Local energies for the four-state quantum Potts model on a star with four arms

The bonds ⟨ij⟩ are 1–2, 1–3, 1–4, 1–5. Each site has one of four colours. A bond with equal colours has energy J, and each change of one site's colour has amplitude −h. Enclose the lowest eigenvalue E₀ for
  (a) J = −1; h = 2 on site 1 and 3 elsewhere
  (b) J = 4; h = 1 on site 1 and 2 elsewhere

Bounds are rounded outwards (lower ones down, upper ones up). Percentages come from the rounded numbers as printed.

(a) No off-diagonal element is positive, so by Perron–Frobenius some ground state is nonnegative and has every symmetry. Up to the site permutations (2 3 4 5) and (2 3), and renaming the colours, the amplitudes (with their weights) are ψ₁ on AAAAA (4), ψ₂ on AAAAB (48), ψ₃ on AAABB (72), ψ₄ on AAABC (144), ψ₅ on AABBB (48), ψ₆ on AABBC (288), ψ₇ on AABCD (96), ψ₈ on ABBBB (12), ψ₉ on ABBBC (96), ψ₁₀ on ABBCC (72), ψ₁₁ on ABBCD (144). The weight w counts the configurations that share an amplitude. H is symmetric for the squared norm Σ wψ², and ⟨H⟩ = Σ wψ(Hψ)/Σ wψ². On the amplitudes, H acts as
  (Hψ)₁ = −4ψ₁ − 36ψ₂ − 6ψ₈
  (Hψ)₂ = −3ψ₁ − 9ψ₂ − 9ψ₃ − 18ψ₄ − 2ψ₅ − 4ψ₉
  (Hψ)₃ = −6ψ₂ − 4ψ₃ − 12ψ₄ − 6ψ₅ − 12ψ₆ − 4ψ₁₀
  (Hψ)₄ = −6ψ₂ − 6ψ₃ − 8ψ₄ − 16ψ₆ − 6ψ₇ − 2ψ₁₁
  (Hψ)₅ = −2ψ₂ − 9ψ₃ − ψ₅ − 18ψ₆ − 3ψ₈ − 10ψ₉
  (Hψ)₆ = −3ψ₃ − 8ψ₄ − 3ψ₅ − 12ψ₆ − 6ψ₇ − 3ψ₉ − 3ψ₁₀ − 5ψ₁₁
  (Hψ)₇ = −9ψ₄ − 18ψ₆ − 7ψ₇ − 9ψ₁₁
  (Hψ)₈ = −2ψ₁ − 12ψ₅ − 4ψ₈ − 24ψ₉
  (Hψ)₉ = −2ψ₂ − 5ψ₅ − 9ψ₆ − 3ψ₈ − 5ψ₉ − 9ψ₁₀ − 9ψ₁₁
  (Hψ)₁₀ = −4ψ₃ − 12ψ₆ − 12ψ₉ − 2ψ₁₀ − 12ψ₁₁
  (Hψ)₁₁ = −2ψ₄ − 10ψ₆ − 6ψ₇ − 6ψ₉ − 6ψ₁₀ − 12ψ₁₁
The row sums are −46, −45, −44, −44, −43, −43, −43, −42, −42, −42, −42, so E₀ ≥ −46 (Gershgorin).

For any positive ψ, the lowest level is a weighted average of the entry-by-entry ratios Hψ/ψ, as the overlap of ψ with that nonnegative ground state shows. So the least ratio is a lower bound (Barta), while ⟨H⟩ is an upper bound. ψ = (20, 19, 18, 18, 17, 17, 17, 16, 16, 16, 16) gives Hψ = (−860, −815, −772, −772, −731, −731, −731, −692, −692, −692, −692), with ratios of about −43, −42.89, −42.89, −42.89, −43, −43, −43, −43.25, −43.25, −43.25, −43.25. The least gives E₀ ≥ −173/4 = −43.25, and ⟨H⟩ = (−68800 − 743280 − 1000512 − 2001024 − 596496 − 3578976 − 1192992 − 132864 − 1062912 − 797184 − 1594368)/(1600 + 17328 + 23328 + 46656 + 13872 + 83232 + 27744 + 3072 + 24576 + 18432 + 36864) ≤ −43.0375.

ψ = (89, 84, 80, 80, 76, 76, 76, 72, 72, 72, 72) gives Hψ = (−3812, −3623, −3440, −3440, −3268, −3268, −3268, −3106, −3104, −3104, −3104), with ratios of about −42.83, −43.13, −43, −43, −43, −43, −43, −43.14, −43.11, −43.11, −43.11. The least gives E₀ ≥ −1553/36 ≥ −43.1389, and ⟨H⟩ = (−1357072 − 14607936 − 19814400 − 39628800 − 11921664 − 71529984 − 23843328 − 2683584 − 21454848 − 16091136 − 32182272)/(31684 + 338688 + 460800 + 921600 + 277248 + 1663488 + 554496 + 62208 + 497664 + 373248 + 746496) ≤ −43.0383.

Hence −43.1389 ≤ E₀ ≤ −43.0383, a gap of 0.26% of the trial energy's depth below the best unsymmetrized configuration (at −4). Numerically (uncertified) E₀ ≈ −43.0385, so the lower bound has over 99% of the slack.

(b) Now
  (Hψ)₁ = 16ψ₁ − 24ψ₂ − 3ψ₈
  (Hψ)₂ = −2ψ₁ + 8ψ₂ − 6ψ₃ − 12ψ₄ − ψ₅ − 2ψ₉
  (Hψ)₃ = −4ψ₂ + 7ψ₃ − 8ψ₄ − 4ψ₅ − 8ψ₆ − 2ψ₁₀
  (Hψ)₄ = −4ψ₂ − 4ψ₃ + 4ψ₄ − 10ψ₆ − 4ψ₇ − ψ₁₁
  (Hψ)₅ = −ψ₂ − 6ψ₃ + 4ψ₅ − 12ψ₆ − 2ψ₈ − 6ψ₉
  (Hψ)₆ = −2ψ₃ − 5ψ₄ − 2ψ₅ − 3ψ₆ − 4ψ₇ − 2ψ₉ − 2ψ₁₀ − 3ψ₁₁
  (Hψ)₇ = −6ψ₄ − 12ψ₆ + ψ₇ − 6ψ₁₁
  (Hψ)₈ = −ψ₁ − 8ψ₅ − 2ψ₈ − 16ψ₉
  (Hψ)₉ = −ψ₂ − 3ψ₅ − 6ψ₆ − 2ψ₈ − 3ψ₉ − 6ψ₁₀ − 6ψ₁₁
  (Hψ)₁₀ = −2ψ₃ − 8ψ₆ − 8ψ₉ − ψ₁₀ − 8ψ₁₁
  (Hψ)₁₁ = −ψ₄ − 6ψ₆ − 4ψ₇ − 4ψ₉ − 4ψ₁₀ − 8ψ₁₁
The row sums are −11, −15, −19, −19, −23, −23, −23, −27, −27, −27, −27, so E₀ ≥ −27.

ψ = (3, 3, 3, 3, 4, 4, 4, 5, 5, 5, 5) gives Hψ = (−39, −50, −73, −73, −93, −92, −92, −125, −124, −123, −123), with ratios of about −13, −16.67, −24.33, −24.33, −23.25, −23, −23, −25, −24.8, −24.6, −24.6. The least gives E₀ ≥ −25, and ⟨H⟩ = (−468 − 7200 − 15768 − 31536 − 17856 − 105984 − 35328 − 7500 − 59520 − 44280 − 88560)/(36 + 432 + 648 + 1296 + 768 + 4608 + 1536 + 300 + 2400 + 1800 + 3600) = −2875/121 ≤ −23.7603.

ψ = (4, 5, 6, 6, 8, 8, 8, 11, 11, 11, 11) gives Hψ = (−89, −106, −144, −143, −193, −191, −190, −266, −264, −263, −262), with ratios of about −22.25, −21.2, −24, −23.83, −24.125, −23.875, −23.75, −24.18, −24, −23.91, −23.82. The least gives E₀ ≥ −266/11 ≥ −24.1819, and ⟨H⟩ = (−1424 − 25440 − 62208 − 123552 − 74112 − 440064 − 145920 − 35112 − 278784 − 208296 − 415008)/(64 + 1200 + 2592 + 5184 + 3072 + 18432 + 6144 + 1452 + 11616 + 8712 + 17424) ≤ −23.8486.

Hence −24.1819 ≤ E₀ ≤ −23.8486, a gap of 1.4% of the trial energy's depth below the best unsymmetrized configuration (at 0). Numerically E₀ ≈ −23.8533, so the lower bound has 99% of the slack.